A wire with three sharp bends

A hard-walled strip of width 1 has mitred corners. Its centre line comes from infinity, turns 90° left at A, runs 3.5, turns 90° left at B, runs 3, turns 30° right at C, and goes on for ever. Bound the eigenvalues λₙ of −∇² below the continuum's edge π².

Bounds are rounded outwards (lower ones down, upper ones up). Gaps and binding energies come from the printed numbers.

Let the two leads start 1/4 beyond the first and last inner corners. Cut each lead off. A hard wall at the cut raises the levels. A Robin wall with the coefficient κ = √(t − ε), where t is that lead's threshold, can only lower any level that lies below the energy ε. With ε at the edge, finite elements (Lehmann–Goerisch from below, Ritz from above) bracket the count:

lead kept, in widths | Robin levels ≥ | hard levels ≤ | count | time
0 | 8.718, 9.188, 10.08 | 9.172, 10.16 | 1 to 2 | 0.2 s
1/2 | 8.958, 9.213, 10.02 | 9.148, 9.561, 10.70 | 2 | 0.3 s
3/2 | 9.066, 9.258, 9.964 | 9.103, 9.319, 10.34 | 2 | 0.2 s

Putting ε at each level gives the lower bounds below, and trial tails that decay at the rate κ give the upper ones. Binding is the edge minus the upper bound.

n | κ | lower | upper | binding/edge | gap/binding
1 | 0.8849 | 9.08526 | 9.08603 | 7.94% | 0.098%
2 | 0.7656 | 9.2820 | 9.2832 | 5.94% | 0.20%

So exactly two levels lie below the edge. By the same method, a lone bend has its lowest level in [9.8597, 9.8599] at 30° and [9.1690, 9.1702] at 90°. So by the upper bounds λ₁ binds 1.12 times as strongly as the sharpest bend alone. The table gives the trial probabilities (uncertified).

n | AB | BC | both ends
1 | 54.1% | 23.0% | 22.9%
2 | 40.5% | 29.2% | 30.3%